Searching for the best lower bound from a fixed number of operators: 6 electrons in 6 orbitals of the molecule B=COO

The molecule CH₃BO₂ (SMILES B=COO, with its heavy atoms numbered from the left). It lies in the xy plane. Bond lengths in Å: B–C 1.39; B–H5 1.14. We keep 6 electrons in 6 localized RHF/6-31G orbitals, and freeze the other 24. Filled in the mean field: 1 = sp(O3), 2 = σ(B–H5), 3 = πz(B–C). Empty: 4 = p(B), 5 = πz*(B–C), 6 = σ*(B–H5).

Let a_p and b_p remove an up and a down electron from orbital p, and E_pq = a_p†a_q + b_p†b_q. Then H = Σ h_pq E_pq + ½ Σ (pq|rs) (E_pq E_rs − δ_qr E_ps) is defined by these rounded integrals, with h_pq = h_qp and (pq|rs) = (qp|rs) = (rs|pq). Any others are set to zero. That can drop small repulsion integrals, apart from their mean field, which we add to h. With that and the rounding, this H is only a model of the active space. Energies are in millihartree.
h11 = −2549, h22 = −2153, h33 = −1859, h44 = −1722, h55 = −1646, h66 = −1269, h12 = 1, h14 = −1, h16 = −2, h24 = 5, h26 = −85, h35 = −1, h46 = −7
(11|11) = 909, (11|22) = 146, (11|33) = 242, (11|44) = 182, (11|55) = 258, (11|66) = 148, (22|22) = 634, (22|33) = 304, (22|44) = 429, (22|55) = 346, (22|66) = 623, (33|33) = 433, (33|44) = 358, (33|55) = 426, (33|66) = 311, (44|44) = 491, (44|55) = 379, (44|66) = 431, (55|55) = 442, (55|66) = 350, (66|66) = 658
(15|15) = 6, (23|23) = 15, (24|24) = 45, (25|25) = 29, (26|26) = 148, (34|34) = 12, (35|35) = 123, (36|36) = 11, (45|45) = 15, (46|46) = 33, (56|56) = 21
(11|14) = −19, (11|16) = −6, (11|24) = −4, (11|26) = 16, (11|35) = −62, (11|46) = −2, (22|12) = −2, (22|14) = 6, (22|16) = 5, (22|26) = −42, (22|35) = 94, (33|12) = 2, (33|14) = 4, (33|24) = 2, (33|26) = 53, (33|35) = −45, (44|14) = 8, (44|16) = 2, (44|26) = 77, (44|35) = 66, (55|14) = 3, (55|26) = 60, (55|35) = −29, (66|12) = −2, (66|14) = 6, (66|16) = 5, (66|24) = −2, (66|26) = −69, (66|35) = 92, (66|46) = −2
(12|26) = 2, (14|24) = 2, (14|26) = 2, (14|35) = 3, (15|25) = 2, (16|26) = −2, (16|35) = 2, (23|25) = 20, (23|36) = 11, (23|56) = 16, (24|35) = −2, (24|46) = 35, (25|36) = 16, (25|56) = 23, (26|35) = 19, (34|45) = 12, (36|56) = 15

E₀ is the lowest energy of this finite-basis H for 6 electrons with total spin 0. ⟨H⟩ is linear in the moments γ_pq = ⟨E_pq⟩ and Γ(pq|rs) = ⟨E_pq E_rs⟩ − δ_qr γ_ps, the spin-free one- and two-electron reduced density matrices (RDMs). As H is real, we can take the state to be real, with γ_pq = γ_qp and Γ(pq|rs) = Γ(rs|pq) = Γ(qp|sr). Minimizing ⟨H⟩ over all values of the moments that meet a chosen set of necessary conditions is a semidefinite program, and gives a lower bound (the variational 2-RDM method, or bootstrap).

Our operators are the excitations E_pq, the triplet excitations M_pq = √6 b_p†a_q, the singlet pairs S_pq = b_q a_p + b_p a_q, the triplet pairs T_pq = √6 a_q a_p, the hole pairs S† and T†, and c_p = √2 a_p and c†. The square roots only clear fractions. Averaging a state over all directions of its spin leaves γ and Γ unchanged, so we always do so, for trial states too. Then γ and Γ determine the averages of our operators' products. Normal ordering gives
⟨E_pq†E_rs⟩ = δ_pr γ_qs + Γ(qp|rs)
⟨M_pq†M_rs⟩ = 3δ_pr γ_qs − Γ(qp|rs) − 2Γ(qs|rp)
⟨S_pq†S_rs⟩ = Γ(pr|qs) + Γ(ps|qr)
For holes, add 2δ_pq w_rs + 2δ_rs w_pq − δ_ps w_rq − δ_rq w_ps to each Γ(pq|rs), where w = δ − γ.

The N-representability conditions that we impose are:
- Sum rules, two for the number of electrons and one for the total spin: Σ γ_pp = 6, Σ_r Γ(pq|rr) = 5γ_pq and Σ_r Γ(pr|rq) = −γ_pq.
- Box bounds: 0 ≤ γ_pp ≤ 2, 0 ≤ Γ(pp|qq) ≤ 4, and any other γ is within ±1 and Γ within ±2.
- ⟨A†A⟩ ≥ 0 for each single operator A above.
- The square O†O has ⟨O†O⟩ ≥ 0 for every real combination O of the operators in a chosen basis, so that their moment matrix ⟨A†B⟩ is positive semidefinite. It has a block for each type of operator, and the constant 1 counts as type E. Complete blocks give the P (S, T), Q (S†, T†) and G (E, M) conditions.

This H is small enough to diagonalize, so we do that first. To make a trial state, we take the main kets of the exact lowest state, and optimize and round their amplitudes. This trial state, which we don't normalize, gives an upper bound. In its kets, pq creates the singlet pair a_p†b_q† + a_q†b_p†, and pp creates a_p†b_p†.
ψ = 200|11 22 33⟩ − 38|11 22 55⟩ − 16|11 33 66⟩ − 8|11 33 44⟩ − 3|11 22 44⟩ + 3|11 23 56⟩ − 3|11 33 55⟩ + 3|11 55 66⟩ + 2|11 22 35⟩ + 2|11 44 55⟩
Its energy is U ≈ −8446.581, and its correlation energy, counted from its first ket, is 39. The orbitals hold 2.00, 1.98, 1.93, 0.00, 0.07 and 0.01 electrons, each rounded separately. By the gap we mean U minus the lower bound, and by a gain or loss a rise or fall of the lower bound. We also solve with complete blocks beforehand, and use that bound and E₀ to judge our progress and decide when to stop.

We start with the operators that come nearest to annihilating ψ, those whose ⟨A†A⟩ in ψ is under 0.2 times its average over all states with this number and spin:
Block E: all but the constant, E11, E22, E33, E41, E42, E43, E51, E52, E53, E61, E62 and E63
Block M: all but M41, M42, M43, M51, M52, M53, M61, M62 and M63
Block S: all but S11, S12, S13, S22, S23 and S33
Block S†: all but S44†, S45†, S46†, S55†, S56† and S66†
Block T: all but T12, T13 and T23
Block T†: all but T45†, T46† and T56†
Block c: c4, c5, c6
Block c†: c1†, c2†, c3†
The bound is then −9362.

We may add 9 operators, and want the smallest gap. We first choose them greedily. At each step we look for single operators or small groups that would rule out the current minimizer, and shortlist them, mainly by cheap estimates that use ψ. We try each candidate by solving again, and keep the one that raises the bound most per operator. Those that we show or work through are picked afterwards: the winner, and a sample that favours large gains and violations. Choices are made before rounding, and ties or very near ties are broken arbitrarily. Gains, losses and computed bounds follow from the rounded gaps, so a very small gain or loss shows as zero. Moments, matrix entries, weights and other diagnostics are each rounded from unrounded values, so they can disagree in the last digits, or show as zero when small. Numbers are computed in floating point unless they are called proved. Proved bounds are rounded outwards, and the windows between them come from the printed numbers, as do percentages. By the minimizer we mean the optimal moments, taken near their analytic centre if they aren't unique.

The dual solution is a certificate: it writes ⟨H⟩ as the bound plus nonnegative terms, such as weighted squares. A term's slack is its value in ψ, so the slacks add up to the gap and show where the bound, or ψ, falls short. In a tight certificate, an operator's square can therefore have a large weight only if the operator nearly annihilates ψ. A certificate's split into squares isn't unique, so squares that we quote in different places can come from different splits. In tables, O combines the new operators, and perhaps some already in the basis, so that its square has a negative average at the minimizer.

Step 1. The gap is 915. We try 25 candidates, and show 9.
Slack in each block or other part of the certificate, leaving out any that rounds to zero: box bounds 882, single operators 10, E 4, M 5, S 6, S† 6, T 1, T† 1.
Terms with most slack, taking at most one from each block: 148(2 + Γ(26|26)) has 273; 123(2 + Γ(35|35)) has 201.
The off-diagonal moments that lower the minimizer's energy most, relative to ψ, are Γ(26|26) = −2 (−0.16 in ψ; coefficient 148 in ⟨H⟩, counting every term with this moment), Γ(11|35) = 2 (0.03 in ψ; coefficient −124 in ⟨H⟩) and Γ(35|35) = −2 (−0.37 in ψ; coefficient 123 in ⟨H⟩).
add | O | ⟨O†O⟩ | in ψ | gain
E41 | E24 + E26 + E41 | −6.0 | 2.0 | 29
E53 | E14 + E16 + E53 | −6.0 | 1.9 | 316
E62 | E14 − E16 + E62 | −6.0 | 2.0 | 365
M52 | M15 + M25 − M52 | −18 | 5.6 | 187
M53 | M26 + M35 − M53 | −18 | 3.7 | 320
M62 | M16 − M26 + M62 | −18 | 5.0 | 378
M63 | M25 + M36 − M63 | −18 | 5.6 | 141
S22 | S22 + S44 + S55 | −12 | 3.7 | 425
S66† | S12† − S22† − S66† | −12 | 3.4 | 305
We keep S22, which takes a singlet pair from σ(B–H5). To see why S66 and S22 go together, note that S66|11 33 66⟩ = S22|11 22 33⟩. These kets have amplitudes −16 and 200 in ψ, so they cancel in S66 + 0.08 S22. Its square averages to 0.00001 in ψ, against 0.025 for S66 alone. The new certificate has S22 in the square of S66 + 0.3 S44 + 0.2 S55 + 0.14 S22 + …, with weight 268, and its cross terms with S22 supply all of the coefficient 148 of Γ(26|26) in ⟨H⟩.

Step 2. The gap is 490. We try 25 candidates, and show 12.
Slack by part: box bounds 460, E 4, M 18, S 5, S† 3.
Terms with most slack: 123(2 + Γ(35|35)) has 201; 38(2 + Γ(26|35)) has 75.
(a) The minimizer has Γ(14|35) = −2 (0.00 in ψ; coefficient 6 in ⟨H⟩) and Γ(16|35) = −2 (0.00 in ψ; coefficient 4 in ⟨H⟩). For A = E14, B = E16 and C = E53,
⟨A†A⟩ = γ44 + Γ(14|41) = 0
⟨A†B⟩ = γ46 + Γ(14|61) = 0, ⟨B†B⟩ = γ66 + Γ(16|61) = 0
⟨A†C⟩ = Γ(14|35) = −2, ⟨B†C⟩ = Γ(16|35) = −2, ⟨C†C⟩ = γ33 + Γ(35|53) = 1.97
So O = A + B + C has ⟨O†O⟩ = −6.0, against 1.9 in ψ.
Adding E53 would constrain Γ(35|35), Γ(26|35), Γ(14|35), Γ(16|35) and Γ(24|35), whose box-bound terms have slack 201 + 75 + 12 + 8 + 8 = 304. It gains 310.
(b) The minimizer has Γ(16|26) = 2 (0.00 in ψ; coefficient −4 in ⟨H⟩), γ22 = 1.98, γ66 = 0.02, Γ(16|61) = −0.02 and Γ(26|62) = 0.00. For O = E16 − 0.6 E62,
⟨O†O⟩ = [γ66 + Γ(16|61)] + 0.36[γ22 + Γ(26|62)] − 1.2Γ(16|26) = 0.00 + 0.71 − 2.40 = −1.69, against 0.71 in ψ.
Adding E62 would constrain Γ(26|35), Γ(14|26) and Γ(16|26), whose box-bound terms have slack 75 + 8 + 8 = 91. It gains 88.
(c) The minimizer has Γ(15|15) = −2 (0.00 in ψ; coefficient 6 in ⟨H⟩) and Γ(15|25) = −2 (0.00 in ψ; coefficient 4 in ⟨H⟩). For A = S11†, B = S12† and C = S55†,
⟨A†A⟩ = 4 − 4γ11 + 2Γ(11|11) = 0
⟨A†B⟩ = −2γ12 + 2Γ(11|12) = 0, ⟨B†B⟩ = 2 − γ11 − γ22 + Γ(11|22) + Γ(12|21) = 0
⟨A†C⟩ = 2Γ(15|15) = −4, ⟨B†C⟩ = 2Γ(15|25) = −4, ⟨C†C⟩ = 4 − 4γ55 + 2Γ(55|55) = 3.99
So O = A + B + C has ⟨O†O⟩ = −12, against 3.9 in ψ.
Adding S55† would constrain Γ(35|35), Γ(15|15) and Γ(15|25), whose box-bound terms have slack 201 + 12 + 8 = 221. It gains 224.
Gains from other candidates: E52 → 72; E61 → 15; E63 → 85; M51 → 32; M51, M52 and M63 → 168; M53 → 308; M63 → 137; S33 → 270; S44† → 33.
We keep E53, which moves an electron from πz(B–C) to πz*(B–C). Note that E35|11 22 55⟩ = E53|11 22 33⟩. These kets have amplitudes −38 and 200 in ψ, so they cancel in E35 + 0.19 E53. Its square averages to 0.00085 in ψ, against 0.070 for E35 alone. The new certificate has E53 in the square of E35 + 0.33 E53 + 0.31 E26 + 0.11 E66 + …, with weight 188, and its cross terms with E53 supply all of the coefficient 123 of Γ(35|35) in ⟨H⟩.

Steps 3 to 9, showing only what we keep:
step | gap | add | O | ⟨O†O⟩ | in ψ | gain
3 | 180.4 | E63 | E36 + 0.6 E63 | −1.7 | 0.69 | 79.6
4 | 100.8 | S33 | S44 + 0.7 S33 | −3.8 | 1.8 | 37.4
5 | 63.4 | S12 | S12 + 0.8 S44 − 0.8 S66 | −11 | 2.0 | 24.0
6 | 39.4 | S55† | S11† + 0.6 S55† | −3.4 | 1.4 | 14.2
7 | 25.22 | E62 | E14 + 0.6 E62 | −1.7 | 0.71 | 12.43
8 | 12.79 | S23 | S56 + 0.2 S23 | −0.041 | 0.055 | 3.10
9 | 9.69 | M42 | M12 − M24 + 0.2 M42 | −0.19 | 0.15 | 1.63

With 9 operators added, the bound is −8454.64 and the gap is 8.06.

Later choices can make earlier ones redundant, so we next try swaps. We take out each of the added operators in turn, try up to 20 likely others in its place, and list the best of them. For up to seven rounds we make the best swap, unless it gains very little. After the first round, a table may show only the best swap and a random sample of the others.

Swap 1. The gap is 8.06.
Terms with most slack: the square of M23 − 0.35 M25 − 0.13 M54 + 0.12 M32 + … with weight 35 has 1.7; the square of S56 + 0.28 S36 + 0.1 S23 + 0.09 S25 + … with weight 146 has 1.6.
Off the diagonal, the energy is lowered most by Γ(26|26) = −0.20 (−0.16 in ψ; coefficient 148 in ⟨H⟩), Γ(26|33) = −0.05 (0.00 in ψ; coefficient 106 in ⟨H⟩) and Γ(25|36) = −0.16 (−0.03 in ψ; coefficient 32 in ⟨H⟩).
take out | gap without it | put in | gap then
E53 | 31.9 | M51 | 19.30
E62 | 8.74 | S66† | 7.37
E63 | 8.11 | S66† | 6.76
M42 | 9.69 | S66† | 8.25
S12 | 8.11 | S66† | 6.77
S22 | 20.78 | S66† | 14.23
S23 | 10.97 | S66† | 8.93
S33 | 38.7 | S44† | 13.72
S55† | 22.66 | S11 | 10.72
Without E63, the minimizer has γ26 = −0.021 (0.000 in ψ; coefficient −170 in ⟨H⟩). For A = S22†, B = S26† and C = S66†,
⟨A†A⟩ = 4 − 4γ22 + 2Γ(22|22) = 0.046
⟨A†B⟩ = −2γ26 + 2Γ(22|26) = 0.013, ⟨B†B⟩ = 2 − γ22 − γ66 + Γ(22|66) + Γ(26|62) = 0.005
⟨A†C⟩ = 2Γ(26|26) = −0.41, ⟨B†C⟩ = −2γ26 + 2Γ(26|66) = 0.04, ⟨C†C⟩ = 4 − 4γ66 + 2Γ(66|66) = 3.96
So O = A − B + 0.1C has ⟨O†O⟩ = −0.025, against 0.013 in ψ.
We swap E63 for S66†.

Swap 2. The gap is 6.76.
take out | gap without it | put in | gap then
E53 | 30.3 | E41 | 20.33
E62 | 7.38 | S44† | 5.43
S12 | 6.81 | S44† | 5.12
S22 | 15.76 | S44† | 9.45
S33 | 35.5 | S44† | 8.99
S66† | 8.11 | S44† | 7.27
Without S12, the minimizer has Γ(24|24) = −0.13 (−0.08 in ψ; coefficient 45 in ⟨H⟩) and Γ(26|26) = −0.19 (−0.16 in ψ; coefficient 148 in ⟨H⟩). For A = S22†, B = S66† and C = S44†,
⟨A†A⟩ = 4 − 4γ22 + 2Γ(22|22) = 0.045
⟨A†B⟩ = 2Γ(26|26) = −0.388, ⟨B†B⟩ = 4 − 4γ66 + 2Γ(66|66) = 3.96
⟨A†C⟩ = 2Γ(24|24) = −0.264, ⟨B†C⟩ = 2Γ(46|46) = 0.03, ⟨C†C⟩ = 4 − 4γ44 + 2Γ(44|44) = 3.97
So O = A + 0.1B + 0.07C has ⟨O†O⟩ = −0.010, against 0.0064 in ψ.
We swap S12 for S44†.

Swap 3. The gap is 5.12.
Terms with most slack: the square of S56 + 0.1 S23 + … with weight 164 has 1.5; the square of M56 − 0.4 M23 + 0.12 M54 − 0.11 M32 + … with weight 18 has 0.8.
take out | gap without it | put in | gap then
E53 | 29.36 | E41 | 19.41
M42 | 5.14 | M53 | 4.01
S22 | 9.46 | S56† | 8.58
S23 | 65.4 | S56† | 5.73
S33 | 9.02 | M53 | 6.33
S66† | 7.31 | M62 | 6.73
Without M42, the minimizer has Γ(25|36) = −0.19 (−0.03 in ψ; coefficient 32 in ⟨H⟩) and Γ(23|56) = −0.004 (−0.015 in ψ; coefficient 32 in ⟨H⟩). For A = M35, B = M26 and C = M53,
⟨A†A⟩ = 3γ55 − 2Γ(33|55) − Γ(35|53) = 0.209
⟨A†B⟩ = −2Γ(23|56) − Γ(26|53) = 0.009, ⟨B†B⟩ = 3γ66 − 2Γ(22|66) − Γ(26|62) = 0.06
⟨A†C⟩ = −3Γ(35|35) = 1.09, ⟨B†C⟩ = −2Γ(25|36) − Γ(26|35) = 0.38, ⟨C†C⟩ = 3γ33 − 2Γ(33|55) − Γ(35|53) = 5.78
So O = A + 0.8B − 0.2C has ⟨O†O⟩ = −0.065, against 0.036 in ψ.
We swap M42 for M53.

Swap 4. The gap is 4.01.
take out | gap without it | put in | gap then
E53 | 25.91 | T13 | 7.36
M53 | 5.14 | M62 | 5.01
S23 | 6.67 | M62 | 2.863
S33 | 6.35 | M62 | 4.55
S55† | 26.43 | M51 | 6.91
Without S23, the minimizer has Γ(25|36) = −0.24 (−0.03 in ψ; coefficient 32 in ⟨H⟩). For A = M26, B = M35, C = M53 and D = M62,
⟨A†A⟩ = 3γ66 − 2Γ(22|66) − Γ(26|62) = 0.06
⟨A†B⟩ = −2Γ(23|56) − Γ(26|53) = 0.077, ⟨B†B⟩ = 3γ55 − 2Γ(33|55) − Γ(35|53) = 0.21
⟨A†C⟩ = −2Γ(25|36) − Γ(26|35) = 0.50, ⟨B†C⟩ = −3Γ(35|35) = 1.08, ⟨C†C⟩ = 3γ33 − 2Γ(33|55) − Γ(35|53) = 5.78
⟨A†D⟩ = −3Γ(26|26) = 0.61, ⟨B†D⟩ = −2Γ(25|36) − Γ(26|35) = 0.50, ⟨C†D⟩ = −2Γ(23|56) − Γ(26|53) = 0.08, ⟨D†D⟩ = 3γ22 − 2Γ(22|66) − Γ(26|62) = 5.92
So O = A + 0.9B − 0.2C − 0.2D has ⟨O†O⟩ = −0.17, against 0.070 in ψ.
We swap S23 for M62.

Swap 5. The gap is 2.863.
Slack by part: E 1.31, M 0.61, S 0.30, S† 0.20, T 0.43, T† 0.01.
Terms with most slack: the square of E56 − 0.97 E23 + 0.54 E32 − 0.43 E65 + … with weight 39 has 1.1; the square of M26 + 0.35 M35 + 0.21 M12 − 0.16 M16 + … with weight 90 has 0.32.
take out | gap without it | put in | gap then
E53 | 37.3 | M43 | 18.01
E62 | 12.26 | E42 | 4.25
M53 | 18.85 | S23 | 5.01
M62 | 6.67 | S23 | 4.01
S22 | 5.02 | M42 | 4.79
S33 | 4.74 | M63 | 4.47
S44† | 13.94 | E42 | 4.65
S55† | 25.95 | M51 | 6.21
S66† | 6.40 | M42 | 5.42
These swaps would gain very little, if anything, so we stop.

A greedy search favours the blocks that it has already opened. So for each block that lacks more than 6 operators at the start, we also try filling it first, and using the others only once it stops gaining. In both stages we undo any last steps that gain little per operator. These are the operators picked, with the gap after each:
Block E first: E62 → 550; E53 → 312; E52 → 191.9; E42 → 103.9; E63 → 80.7; E43 → 58.9; E51 → 47.0; E22 and E33 → 36.9.
Block M first: M62 → 537; M53 → 309; M52 → 195.8; M42 → 98.2; M43 → 63.2; M63 → 30.4; M51 → 18.36; S22 → 12.00; S33 → 10.14.
We also try a beam search, with a tighter shortlist. It extends each basis by only its most promising candidates, and keeps the best four such bases of each size, counting those with equal gaps as one. It picks these, with the gap after each: S22 → 490; S33 → 220.1; S23 → 94.8; E53 → 55.3; S55† → 34.1; E62 → 17.86; S44† → 8.89; S66† → 5.14; M53 → 4.01.

We can also work downwards, by completing blocks and then repeatedly dropping the new operators that the certificate needs least, until few enough are left:
blocks completed | new operators | gap with them all | left after pruning | gap
all | 46 | 2.025 | 1, E22, E53, M62, S22, S23, S33, S44†, S66† | 34.1
We also try completing block E, but even that doesn't beat the greedy choice, so we don't prune it.

The best choice that we kept is E53, E62, M53, M62, S22, S33, S44†, S55† and S66†, with a gap of 2.863 against the greedy 8.06. It has 5 operators in common with the greedy choice.

Completing every block, which gives all of P, Q and G, would leave a gap of 2.025. Adding the T1 and T2 conditions as well, ⟨O†O + OO†⟩ ≥ 0 for every cubic O, would leave 0.217.

The sum-of-squares certificate for the conditions that we chose, rounded to rational numbers and verified in exact arithmetic, proves E₀ ≥ −8449.445. These are some of its main squares:
weight | operator | slack
154 | S22† + 0.24 S16† − 0.14 S26† + 0.09 S33† + … | 0.08
117 | S35 − 0.44 S55 + 0.14 S66 − 0.1 S33 + … | 0.12
101 | M26 + 0.23 M22 + 0.2 M12 − 0.17 M16 + … | 0.30
68 | S66 + 0.33 S55 + 0.23 S44 + 0.1 S22 + … | 0.03
52 | M35 + 0.31 M33 − 0.25 M22 − 0.19 M53 + … | 0.17
40 | S35† − 0.91 S33† − 0.17 S16† − 0.16 S55† + … | 0.06
Since S22† puts an electron into the nearly full σ(B–H5), it nearly annihilates ψ, and its square averages to only 0.033 there.
Note that S55|11 22 55⟩ = S33|11 22 33⟩. These kets have amplitudes −38 and 200 in ψ, so they cancel in S55 + 0.19 S33. Its square averages to 0.0009 in ψ, against 0.14 for S55 alone.
Since M26 takes an electron from the nearly empty σ*(B–H5), it nearly annihilates ψ, and its square averages to only 0.039 there.

With the trial state, we have proved −8449.445 ≤ E₀ ≤ −8446.581, a window of 2.864, or 7.3% of ψ's correlation energy. Our earlier diagonalization gave E₀ ≈ −8446.796, so the lower bound is off by 2.649 and the upper by 0.215.